A renormalized lower bound for the spin-½ Heisenberg J₁–J₂ chain

Each site n ∈ ℤ has a spin Sₙ of length ½ (ħ = 1), and

H = Σₙ [Sₙ·Sₙ₊₁ + 0.4 Sₙ·Sₙ₊₂].

Bound the ground-state energy per site, e, by consistent marginals that a matrix-product tensor compresses.

Bounds are rounded outwards (lower ones down, upper ones up). Gaps come from the printed numbers.

Turning every second spin by π about y makes the summand −SˣₙSˣₙ₊₁ + SʸₙSʸₙ₊₁ − SᶻₙSᶻₙ₊₁ + 0.4 (SˣₙSˣₙ₊₂ + SʸₙSʸₙ₊₂ + SᶻₙSᶻₙ₊₂), and all below is in that frame. Take the matrix-product state with A(↑) = [[6, −1], [−1, 0]] and A(↓) = [[2, 4], [4, 0]]. On the entries 11, 12, 22 of a symmetric M, its transfer map M → ΣAMAᵀ is [[40, 4, 17], [2, 17, 0], [17, 0, 0]], with leading eigenvalue 46.49. Contracting with the fixed point [[0.732, 0.050], [0.050, 0.268]] (shown rounded) on both sides gives ⟨SˣₙSˣₙ₊₁⟩ = 0.15826, ⟨SʸₙSʸₙ₊₁⟩ = −0.13684, ⟨SᶻₙSᶻₙ₊₁⟩ = 0.12975, ⟨SˣₙSˣₙ₊₂⟩ = 0.07924, ⟨SʸₙSʸₙ₊₂⟩ = 0.05004 and ⟨SᶻₙSᶻₙ₊₂⟩ = 0.03569, so e ≤ −0.3588. Bond dimension χ = 48 gives e ≤ −0.38038. The best product state found has −0.17812, which puts the correlation energy at about 0.20226. Gaps to −0.38038, in brackets below, are fractions of that.

Minimizing the energy over density matrices of a window whose left and right marginals agree gives e ≥ −0.40001 on 3 sites (9.7%), −0.40001 on 4 (9.7%), −0.391 on 5 (5.3%), −0.391 on 6 (5.3%), −0.3865 on 7 (3.0%) and −0.3865 on 8 (3.0%), the last in 10 s.

Beyond six sites, keep only ω = (1⊗W⊗1)ρ(1⊗W⊗1)ᵀ, of side 4χ², where W sends the inner spins to the product of their matrices: ↑↑ → [[37, −6], [−6, 1]], ↑↓ → [[8, 24], [−2, −4]], ↓↑ → [[8, −2], [24, −4]], ↓↓ → [[20, 8], [8, 16]], and so on. If R and L multiply in one more spin's matrix on the right and on the left, the next length's ω′ ⪰ 0 has tr_right ω′ = (1⊗R)ω(1⊗R)ᵀ and tr_left ω′ = (L⊗1)ω(L⊗1)ᵀ. The state is also averaged over the rotation by π about z and the rotation by π about x, which the six-site ρ must respect. The true state meets all these conditions whatever the tensor, so each entry below is a lower bound on e. A column ends when it stalls, closes the gap or reaches a preset length.

sites | side of ρ | the tensor above | a χ = 3 tensor with energy −0.3787 | a χ = 4 tensor with energy −0.3790
8 | 256 | −0.3865 (3.0%), 0.09 s | −0.3865 (3.0%), 0.2 s | −0.3865 (3.0%), 2 s
12 | 4096 | −0.3848 (2.2%), 0.2 s | −0.38311 (1.3%), 0.9 s | −0.3831 (1.3%), 15 s
16 | 65536 | −0.3846 (2.1%), 0.3 s | −0.3820 (0.80%), 1 s | −0.3819 (0.75%), 22 s
24 | 2²⁴ | −0.3845 (2.0%), 0.3 s | −0.38124 (0.43%), 3 s | −0.38105 (0.33%), 48 s
32 | 2³² | not run | −0.38105 (0.33%), 4 s | not run

Compression leaves a gap of 0.00067 at best in this table, 9.1 times smaller than the 0.00612 of eight full sites. A random χ = 2 tensor gives −0.3847 (2.1%) on 12 sites, which beats the tensor above there. Altogether −0.38105 ≤ e ≤ −0.38038. The lower bound comes from the table's entry for 24 sites and χ = 4, and the upper from the state with χ = 48, by separate certificates that are not printed.

uncertified mean, in the turned frame | optimum on 24 sites, χ = 4 | a trial state of large χ
SˣₙSˣₙ₊₁ | 0.1415 | 0.1402
SʸₙSʸₙ₊₁ | −0.1415 | −0.1402
SᶻₙSᶻₙ₊₁ | 0.1414 | 0.1402
SˣₙSˣₙ₊₂ | 0.0361 | 0.0335
SʸₙSʸₙ₊₂ | 0.0361 | 0.0335
SᶻₙSᶻₙ₊₂ | 0.0361 | 0.0335